Exactly solvable pieces for the spin-1 Heisenberg model on the J₁–J₂ triangular lattice, J = (1, 1/3)

Spins 1 sit on the infinite J₁–J₂ triangular lattice. Its 2D cell has one site (A), and A(1,0) is A shifted by (1,0) cells. Each cell's six bonds form two symmetry classes:
class 1, J₁ = 1: A–A(1,0), A–A(0,1), A–A(1,−1) (first neighbours, making a connected net)
class 2, J₂ = 1/3: A–A(1,1), A–A(2,−1), A–A(1,−2) (second neighbours, making separate nets)
H = Σ J Sᵢ·Sⱼ counts each bond once, with ħ = 1. Bound the ground-state energy per site, e.

Decimal bounds are rounded outwards (lower ones down, upper ones up). Gaps and percentages come from the printed numbers.

Let cₖ be the mean of ⟨S·S⟩ over class k. The classes have 3 and 3 bonds per site, so e = 3c₁ + c₂. An operator inequality on a small piece, averaged over its symmetry copies, constrains c₁ and c₂ in any state. Minimizing e under such constraints gives a lower bound. A piece's sites are numbered as listed, and a sum of spins shares its letter with its quantum number.

Single bonds allow −2 ≤ c₁, c₂ ≤ 1, so e ≥ −8, with the optimum c = (−2, −2).

Stars.
(a) On the six-arm star {A, A(1,0), A(−1,0), A(0,1), A(0,−1), A(1,−1), A(−1,1)}, K = S₂+…+S₇ and T = S₁+K give S₁·K = (1/2)T(T+1) − (1/2)K(K+1) − 1, with minimum −7 at (K, T) = (6, 5) (next −6 at (5, 4), then −5 at (4, 3)). Its six bonds of class 1 give 6c₁ ≥ −7, which the last optimum's −12 violates.
(b) On the twelve-arm star {A, A(1,0), A(−1,0), A(0,1), A(0,−1), A(1,1), A(1,−1), A(−1,1), A(−1,−1), A(2,−1), A(−2,1), A(1,−2), A(−1,2)}, K = S₂+…+S₁₃ and T = S₁+K give S₁·K = (1/2)T(T+1) − (1/2)K(K+1) − 1, with minimum −13 at (K, T) = (12, 11) (next −12 at (11, 10), then −11 at (10, 9)). Its six class-1 and six class-2 bonds give 6c₁ + 6c₂ ≥ −13, which the last optimum's −24 violates.
By (a) and (b), e = (1/3)(6c₁) + (1/6)(6c₁ + 6c₂) ≥ −7/3 − 13/6 = −9/2, now at c = (−7/6, −1).

Simplices.
(c) On the tetrahedron {A, A(1,0), A(0,−1), A(−1,1)}, T = S₁+S₂+S₃+S₄ gives S₁·S₂ + S₁·S₃ + S₁·S₄ + S₂·S₃ + S₂·S₄ + S₃·S₄ = (1/2)T(T+1) − 4, with minimum −4 at T = 0 (next −3 at 1, then −1 at 2). Its bonds 1–2, 1–3, 1–4 (class 1) and 2–3, 2–4, 3–4 (class 2) give 3c₁ + 3c₂ ≥ −4, which the last optimum's −13/2 violates.
(d) The tetrahedron {A, A(1,0), A(0,1), A(1,1)} has the levels of (c). Its bonds 1–2, 1–3, 2–3, 2–4, 3–4 (class 1) and 1–4 (class 2) give 5c₁ + c₂ ≥ −4, which the last optimum's −41/6 violates.
By (c) and (d), e = (1/6)(3c₁ + 3c₂) + (1/2)(5c₁ + c₂) ≥ −2/3 − 2 = −8/3, now at c = (−2/3, −2/3).

Complete multipartite pieces gain nothing, as c = (−2/3, −2/3) still satisfies all 9 inequalities kept for these pieces, which aren't listed here.

Pieces with weighted inner bonds.
(e) On the 7-site piece {A, A(1,0), A(−1,0), A(0,1), A(0,−1), A(1,−1), A(−1,1)}, K = S₂+S₃, L = S₄+S₅, M = S₆+S₇, N = K+L+M and T = S₁+N give 2S₁·N + K·L + K·M + L·M = T(T+1) − (1/2)N(N+1) − (1/2)M(M+1) − (1/2)L(L+1) − (1/2)K(K+1) − 2, with minimum −12 at (K, L, M, N, T) = (2, 2, 2, 1, 0) and (2, 2, 2, 2, 1) (next −11 at (2, 2, 2, 3, 2)). Its twelve class-1 and six class-2 bonds, counted with their weights, give 18c₁ + 6c₂ ≥ −12, which the last optimum's −16 violates.
By (e), e = (1/6)(18c₁ + 6c₂) ≥ −2, now at c = (−19/45, −11/15).

Trial states give upper bounds.
Put A up, reversing with each step along the first axis. Then 2 of 3 and 2 of 3 bonds are antiparallel, so c = (−1/3, −1/3) and e ≤ −4/3 < −1.3333.
On each antiparallel bond of class 1, with i up and j down, now apply exp(−2iθ SˣᵢSʸⱼ), and write s = sin θ, u = cos θ. These gates commute, and a partner of spin S shortens a site's mean spin by u^(2S). Summing 2S over a site's partners gives m = 8. With g = uᵐ⁻¹, a gated bond's ⟨S·S⟩ is multiplied by gᵢgⱼ + s(gᵢ + gⱼ), and any other's by u^(2S) for each partner that its ends don't share:
  c₁ = (1/3)u⁸ − (2/3)u¹⁴ − (4/3)su⁷
  c₂ = (1/3)u⁸ − (2/3)u¹⁶
At s = 0.13, c ≈ (−0.4436, −0.2703) and e ≤ −1.6011.
Or isolate the tetrahedron {A, A(1,0), A(0,1), A(1,−1)}, repeated by (2,−2) and (1,1). Rotation-averaged ground states make all other bonds vanish. On {A, A(1,0), A(0,1), A(1,−1)}, K = S₃+S₄ and T = S₁+S₂+K give S₁·S₂ + S₁·K + S₂·K + (1/3)S₃·S₄ = (1/2)T(T+1) − (1/3)K(K+1) − 8/3, with minimum −14/3 at (K, T) = (2, 0). So e ≤ (−14/3)/4 = −7/6 < −1.1666.

Each row keeps the pieces above it, except in the last column. Gaps run from the exact fractions above to the −1.6011 of the gated state, relative to its magnitude.
pieces added | inequalities kept for these pieces (the strongest for each left side) | e ≥ | gap | e ≥ from these and single bonds
single bonds | 4 | −8.0000 | 400% | −8.0000
stars | 7 | −4.5000 | 181% | −4.5000
simplices | 5 | −2.6667 | 67% | −2.6667
complete multipartite pieces | 9 | −2.6667 | 67% | −5.0000
pieces with weighted inner bonds | 263 | −2.0000 | 25% | −2.0000
The last column also rests on:
  6c₁ + 2c₂ ≥ −10, from equal weights on the complete bipartite graph of 2 + 4 sites {A, A(1,0), A(0,1), A(0,−1), A(1,1), A(1,−1)}
  for complete multipartite pieces, e = (1/2)(6c₁ + 2c₂) ≥ −5
Of the inequalities kept in all rows together, 278 aren't printed above, as no bound in the table needs them.

So −2.0000 ≤ e ≤ −1.6011. With e ≤ −1.6011, single bonds and the lettered inequalities force −1.000 ≤ c₁ ≤ −0.133; c₂ ≥ −1.200.

Varying J₂ alone also uses:
  15c₁ ≥ −11, from weights 2 (1–2, 1–3, 1–4, 1–5, 1–6, 1–7) and 1 (2–3, 4–5, 6–7) on the three-triangle windmill {A, A(1,0), A(0,1), A(−1,0), A(−1,1), A(0,−1), A(1,−1)}
  15c₂ ≥ −11, from weights 2 (1–2, 1–3, 1–4, 1–5, 1–6, 1–7) and 1 (2–3, 4–5, 6–7) on the three-triangle windmill {A, A(1,1), A(2,−1), A(−1,−1), A(1,−2), A(−2,1), A(−1,2)}
  24c₁ + 6c₂ ≥ −15, from weights 3 (1–2, 1–3, 1–4, 1–5, 1–6, 1–7) and 1 (2–4, 2–5, 2–6, 2–7, 3–4, 3–5, 3–6, 3–7, 4–6, 4–7, 5–6, 5–7) on the 7-site piece {A, A(1,0), A(−1,0), A(0,1), A(0,−1), A(1,−1), A(−1,1)}
  30c₁ + 6c₂ ≥ −19, from weights 4 (1–2, 1–3, 1–4, 1–5, 1–6, 1–7) and 1 (2–4, 2–5, 2–6, 2–7, 3–4, 3–5, 3–6, 3–7, 4–6, 4–7, 5–6, 5–7) on the 7-site piece {A, A(1,0), A(−1,0), A(0,1), A(0,−1), A(1,−1), A(−1,1)}
The bound is then a broken line:
J₂ | optimal c | e ≥
0 to 1/5 | (−11/15, 1/2) | −11/5 + (3/2)J₂
1/5 to 1/4 | (−2/3, 1/6) | −2 + (1/2)J₂
1/4 to 1/3 | (−1/2, −1/2) | −3/2 − (3/2)J₂
1/3 to 2 | (−19/45, −11/15) | −19/15 − (11/5)J₂